Zero-point isotope shift between ³¹P⁷⁹Br and ³¹P⁸¹Br

The ³Σ⁻ state of ³¹P⁷⁹Br, not rotating and with electron spin ignored, is modelled in cm⁻¹ on the whole line by

H = −1.705193 d²/dx² + V, V = 26720y² + 200y³ + 1900y⁴ − 500y⁵, y = 1 − e⁻ˣ < 1.

Here x = 1.5(r − 2.195) for a bond length r in Å, and the reduced mass 22.24362 u gives the kinetic coefficient K = 1.705193. V was fitted to CCSD(T)/def2-TZVPP energies from 1.98 to 2.52 Å (rms error 1 cm⁻¹ about its unrounded minimum) and made to keep a single well outside that range; the rounded numbers define H.

For ³¹P⁸¹Br (reduced mass 22.39951 u) V is the same and K = 1.693326. With E(K) the lowest eigenvalue, bound Δ = E(1.705193) − E(1.693326), and the rms spread of r in ³¹P⁷⁹Br. All claims are about this model, not about experiment.

Bounds, including derived ones and any figure marked "at least", are rounded outwards (lower ones down, upper ones up). Percentages of Δ come from the printed bounds, and ⟨V⟩ is the printed upper bound less the kinetic energy.

Sturm's theorem gives V ≥ 26730(y + 1.5×10⁻⁵)² − 0.04, a Morse curve, so at each K used below

E(K) ≥ 1.000015√(26730K) − K/4 − 0.04.

This is 213.0311 for ³¹P⁷⁹Br and 212.2899 for ³¹P⁸¹Br. The state exp(−px − be⁻ˣ) has kinetic energy Kp/2. For ³¹P⁷⁹Br, p = 124.8 and b = 125.3 give 106.404043 and ⟨V⟩ ≈ 106.717968, so E ≤ 213.122011, with energy variance 0.04662. For ³¹P⁸¹Br, p = 125.2 and b = 125.7 give 106.002208 and ⟨V⟩ ≈ 106.378074, so E ≤ 212.380282, with energy variance 0.04641. From V ≥ 26800y² − 2, the next levels are at least 635.4 and 633.2. Temple's inequality subtracts 0.04662/422.28 and 0.04641/420.82, leaving the lower bounds 213.121900 and 212.380171.

Subtracting gives 0.65 ≤ Δ ≤ 0.84 with the Morse bound. But H is linear in K, so E(K) is concave, and the slope Δ/0.011867 lies between those of chords reaching a distance h further out on either side, to fictitious masses. Errors in E are then multiplied by 0.011867/h, while curvature costs more as h grows. With h = 0.07, the Morse formula gives E(1.775193) ≥ 217.3517 and E(1.623326) ≥ 207.8635, so

(217.3517 − 213.122011)/0.07 ≤ Δ/0.011867 ≤ (212.380282 − 207.8635)/0.07, or 0.717 ≤ Δ ≤ 0.766.

The table repeats this with three grades of bound on E, each also calculated at the fictitious masses. The last multiplies the trial state by a sextic in y (4 ms per mass), which gives [213.1219521, 213.1219522] and [212.3802196, 212.3802197] for the two real ones.

Δ from | Morse | Temple | Temple, 7 functions
subtraction | [0.65, 0.84] | [0.74161, 0.74184] | [0.7417324, 0.7417326]
h = 0.8 | [0.66, 0.87] | [0.66, 0.87] | [0.66, 0.87]
h = 0.3 | [0.706, 0.783] | [0.710, 0.780] | [0.710, 0.780]
h = 0.07 | [0.717, 0.766] | [0.732, 0.751] | [0.732, 0.751]
h = 0.02 | [0.68, 0.80] | [0.7381, 0.7454] | [0.7382, 0.7453]
h = 0.003 | [0.38, 1.11] | [0.7396, 0.7439] | [0.7401, 0.7434]

With the Morse bound, chords at h = 0.07 narrow the width from 26% of Δ to 6.6%. With Temple's, subtraction (0.031% of Δ) beats the best chords (0.58%, at h = 0.003). With 7 functions, subtraction (2.7×10⁻⁵% of Δ) beats the best chords (0.44%, at h = 0.003). The table's best ends give 0.7417324 ≤ Δ ≤ 0.7417326 cm⁻¹. The harmonic rule √26720·(√1.705193 − √1.693326) = 0.744046 is too high by at least 0.0023; less the Morse term 0.011867/4 it is 0.741079, too low by at least 0.00065.

The slope dE/dK is ⟨−d²/dx²⟩. Chords to K = 1.705193 ± 0.002, with 11 functions, put it between 62.376 and 62.413, so Heisenberg's inequality gives Var x ≥ 1/(4·62.413). In the other direction, the sum rule Σₙ(Eₙ − E₀)|x₀ₙ|² = 1.705193 gives Var x ≤ 1.705193/(E₁ − E₀). From V ≥ 26800y² − 2, E₂ ≥ 1056, and Lehmann's method with 10 functions proves E₁ − E₀ ≥ 423.895. Dividing by the scale 1.5 Å⁻¹, the rms spread of r in ³¹P⁷⁹Br lies in [4.2193, 4.2284] pm. A grid solution has 4.2241 pm, with 0.40% of the sum rule beyond n = 1 (both uncertified). The harmonic value 4.21335 pm is too low by at least 0.0059 pm.

Gaps and ratios use the printed bounds unless stated. Intermediate decimals and uncertified values are each rounded from full precision, but the Morse term is subtracted from the harmonic rule as printed.